10 repelling beads joined by 9 springs into a tree

Classical beads a to j move in three dimensions. Each of the springs ab, bc, cd, de, dh, ef, fg, hi, hj has the energy r²/2, and each of the 45 pairs of beads adds −ln r, r being their distance. Springs can cross. Enclose the lowest energy E₀.

Bounds are rounded outwards (lower ones down, upper ones up), the best c down, and energies in other dimensions up. Gaps come from the printed bounds.

For any w > 0, −ln r ≥ m(w) − wr²/2 with m = (1 + ln w)/2, and equality at w = 1/r². Giving each pair a weight w leaves Σ m(w) plus a quadratic form in the positions, with the matrix Ω = L − L(w), where L is the springs' graph Laplacian and L(w) that of the weights. So Ω ⪰ 0 proves E₀ ≥ Σ m(w).

Equal weights. The degrees are 1, 2, 2, 3, 2, 2, 1, 3, 1, 1, and det(λ − L) = λ(λ − 1)²(λ³ − 5λ² + 6λ − 1)(λ⁴ − 11λ³ + 40λ² − 51λ + 10). Its lowest nonzero root, 0.19806, must cover the eigenvalue 10w of L(w), so w = 0.0198 (rounded down) and E₀ ≥ −65.75.

Paths. There are 9, 10, 10, 9, 6, 1 pairs at graph distances D = 1, 2, 3, 4, 5, 6. Try w = c/D². By Cauchy–Schwarz a pair's r² is at most D times the sum of r² along a shortest path, so it loads each spring there by c/D, shared equally among such paths. The loads, divided by c, are
dh: 1 + 4/2 + 6/3 + 6/4 + 4/5 = 7.3
cd de: 1 + 3/2 + 6/3 + 6/4 + 4/5 + 1/6 = 6.9667
bc ef: 1 + 2/2 + 3/3 + 5/4 + 4/5 + 1/6 = 5.2167
hi hj: 1 + 2/2 + 2/3 + 2/4 + 2/5 = 3.5667
ab fg: 1 + 1/2 + 1/3 + 2/4 + 3/5 + 1/6 = 3.1
Loads up to 1 keep Ω ⪰ 0, so c ≈ 0.1370. The unrounded c gives m ≈ −0.4939, −1.1871, −1.5925, −1.8802, −2.1034, −2.2857 and E₀ ≥ −64.07. Testing Ω directly allows c = 0.2045, for −55.06.

Free weights. E is convex in the Gram matrix of the beads, so its minimum in 9 dimensions is easy to find, and its unrounded distances give the best w, here rounded down.
pairs | D | r | w | m
ab fg | 1 | 1.610 | 0.385 | 0.0227
bc ef | 1 | 2.291 | 0.19 | −0.3304
cd de | 1 | 2.769 | 0.13 | −0.5201
dh | 1 | 2.874 | 0.121 | −0.5560
hi hj | 1 | 1.693 | 0.348 | −0.0278
ac eg | 2 | 3.900 | 0.0657 | −0.8613
bd df | 2 | 5.059 | 0.039 | −1.1221
ce | 2 | 4.783 | 0.0437 | −1.0652
ch eh | 2 | 4.893 | 0.0417 | −1.0886
di dj | 2 | 4.353 | 0.0527 | −0.9716
ij | 2 | 2.012 | 0.247 | −0.1992
ad dg | 3 | 6.669 | 0.0224 | −1.3993
be cf | 3 | 6.866 | 0.0212 | −1.4269
bh fh | 3 | 6.958 | 0.0206 | −1.4412
ci cj ei ej | 3 | 6.200 | 0.026 | −1.3248
ae cg | 4 | 8.397 | 0.0141 | −1.6308
ah gh | 4 | 8.477 | 0.0139 | −1.6379
bf | 4 | 8.760 | 0.013 | −1.6714
bi bj fi fj | 4 | 8.124 | 0.0151 | −1.5965
af bg | 5 | 10.191 | 0.00962 | −1.8220
ai aj gi gj | 5 | 9.572 | 0.0109 | −1.7595
ag | 6 | 11.559 | 0.00748 | −1.9478
Ω has the diagonal 0.46, 1.291, 1.442, 2.391, 1.442, 1.291, 0.46, 2.031, 0.248, 0.248, and exact elimination finds only the positive pivots 0.460, 0.469, 0.321, 0.544, 0.677, 0.641, 0.001, 0.02, 0.0007. So E₀ ≥ −52.678. Weights of 14 digits (<0.01 s) give −52.633161, and with the best of 150 descents in 3D,
−52.633161 ≤ E₀ ≤ −52.633160.

Relative to the spring energy, which the virial theorem fixes at 22.5, the gap is 58% with equal weights, 51% with paths, 11% with the best c and under 0.0001% with free weights. The relaxed optimum spans 3 dimensions (numerically), with Σx² = 117, 82.0, 2.02 along its principal axes. The best energies found in 1D (−44.1012) and in 2D (−52.5860) obey the same bound.